The Ising ferromagnet in a field on the rutile net, from its Lee–Yang zeros

The infinite rutile net has sites A to F in each cell (r₁,r₂,r₃). The bonds are A–B(1,0,0), A–C(0,−1,0), A–D, A–D(0,0,−1), A–E, A–E(0,0,−1), B–F, B–F(0,0,−1), C–F, C–F(0,0,−1), D–F(1,−1,0), E–F and their translates, where a bare letter means cell 0. Relative to all spins up, each bond of unlike spins has weight u = e^(−2βJ) = 1/2, and each down spin z = e^(−2βh) = 1/2. Bound p = lim (ln Z)/N per site.

Bounds, including that on the zeros' angle, are rounded outwards (lower ones down, upper ones up). Gaps come from the printed numbers.

By Lee and Yang all zeros lie at z = e^(iθ), so p is the mean of g(x) = ½ ln(1/4 + (1/2)x) over x = 2 − 2cos θ in [0, 4], and g's derivatives alternate in sign. The cluster expansion p = Σ bₖzᵏ gives cₖ = ⟨cos kθ⟩ = −k bₖ, and then ⟨x⟩ = 2 − 2c₁, ⟨x²⟩ = 6 − 8c₁ + 2c₂, and so on.

A cell has four sites of coordination 3 and two sites of coordination 6, twelve bonds, no triangles and two four-rings. Expanding the density of down spins on Weitz's tree of self-avoiding walks gives, per cell of six sites:
6b₁ = 4u³ + 2u⁶, so c₁ = −17/192
6b₂ = −2u⁶ + 12u⁷ − 12u⁹ − u¹², so c₂ = −53/4096
6b₃ = 30u⁸ + (4/3)u⁹ − 72u¹⁰ + 12u¹¹ + 42u¹² − 36u¹³ + 24u¹⁵ + (2/3)u¹⁸, so c₃ ≈ −0.03097
6b₄ = 40u⁹ + 2u¹⁰ − 180u¹¹ + 111u¹² + 252u¹³ − 438u¹⁴ − 108u¹⁵ + 544u¹⁶ − 36u¹⁷ − 220u¹⁸ + 72u¹⁹ − 40u²¹ − (1/2)u²⁴, so c₄ ≈ −0.01822
6b₅ = 30u¹⁰ + 16u¹¹ − 240u¹² + 452u¹³ + 634u¹⁴ − (12736/5)u¹⁵ − 520u¹⁶ + 4940u¹⁷ − 796u¹⁸ − 4136u¹⁹ + 2342u²⁰ + 1264u²¹ − 2180u²² + 72u²³ + 730u²⁴ − 120u²⁵ + 60u²⁷ + (2/5)u³⁰, so c₅ ≈ −0.01321
6b₆ = 12u¹¹ + 56u¹² − 180u¹³ + 1024u¹⁴ + 932u¹⁵ − 8595u¹⁶ − 268u¹⁷ + (73204/3)u¹⁸ − 10556u¹⁹ − 32868u²⁰ + 33540u²¹ + 20448u²² − 45500u²³ − 857u²⁴ + 29540u²⁵ − 8080u²⁶ − 7496u²⁷ + 6360u²⁸ − 120u²⁹ − 1890u³⁰ + 180u³¹ − 84u³³ − (1/3)u³⁶, so c₆ ≈ −0.01303
The next cₖ are about −0.0103, −0.00872, −0.00818, −0.00711.

For k = 0, 1, …, the moments mₖ = ⟨xᵏ⟩ begin 1, 209/96, 41057/6144, 8872097/393216, then about 79.6511, 288.531. The means of (4 − x)xᵏ begin 175/96, 4149/2048, 546165/131072, then about 10.6006, 30.0733. These means, and the rules and series below, use the unrounded cₖ.

A Gauss, Radau or Lobatto rule replaces the spectrum by a few weighted nodes with the same moments up to order K, fixing none, one or both ends of x's range as nodes. The others are the roots of a polynomial that is orthogonal under the weight which vanishes at those ends. The rule integrates a Hermite interpolant of g, whose remainder has one sign, so rules with a node at 0 give lower bounds and the others upper bounds.
K = 1: Lobatto gives (175/384) g(0) + (209/384) g(4) ≈ −0.3159 + 0.2207, so p ≥ −0.096.
   Gauss gives g(209/96), so p ≤ 0.146.
K = 2: Radau gives 0.29073 g(0) + 0.7093 g(3.069) ≈ −0.202 + 0.205, so p ≥ 0.003.
   Radau gives 0.6311 g(1.111) + 0.3689 g(4) ≈ −0.068 + 0.150, so p ≤ 0.082.
K = 3: Lobatto gives 0.2095 g(0) + 0.5069 g(2.057) + 0.2836 g(4) ≈ −0.145 + 0.062 + 0.115, so p ≥ 0.032.
   Gauss, from the roots of 4583552x² − 18908930x + 10536939, gives 0.4591 g(0.6642) + 0.5409 g(3.461) ≈ −0.124 + 0.185, so p ≤ 0.061.
K = 4: Radau, from the roots of x² − 5.067x + 5.190, gives 0.16196 g(0) + 0.39478 g(1.425) + 0.44326 g(3.642) ≈ −0.112 − 0.008 + 0.161, so p ≥ 0.041.
   Radau, from the roots of x² − 3.1166x + 1.1777, gives 0.3584 g(0.4400) + 0.41344 g(2.6766) + 0.2282 g(4) ≈ −0.1353 + 0.0956 + 0.0925, so p ≤ 0.053.

Gaps are relative to the last row's midpoint, p ≈ 0.0476, and K = 9 is skipped.
K | p ≥ | p ≤ | gap/p
5 | 0.0451 | 0.0499 | 10%
6 | 0.0465 | 0.0486 | 4.4%
7 | 0.04714 | 0.04802 | 1.8%
8 | 0.04739 | 0.04779 | 0.84%
10 | 0.047557 | 0.047637 | 0.17%
These rules and 10 exact moments took 2 s. Up to K = 1 the lower rules don't beat the trivial p ≥ 0. The cluster expansion begins with about 0.04427 + 0.001617 + 0.001290 + 0.0002846 ≈ 0.04746. Over a range of z, until the bounds grow wide, K = 8 gives:
z | p ≥ | p ≤
1/10 | 0.008929 | 0.008930
1/4 | 0.022721 | 0.022723
1/2 | 0.04739 | 0.04779
3/4 | 0.069 | 0.084

The magnetization is M = ⟨(3/4)/(1/4 + (1/2)x)⟩. That function's derivatives have the opposite signs, so the K = 10 rules swap sides and give 0.8926 ≤ M ≤ 0.8944. The lowest node of the upper rule for p, x = 0.09776, proves that zeros come within 0.314 radians of z = 1.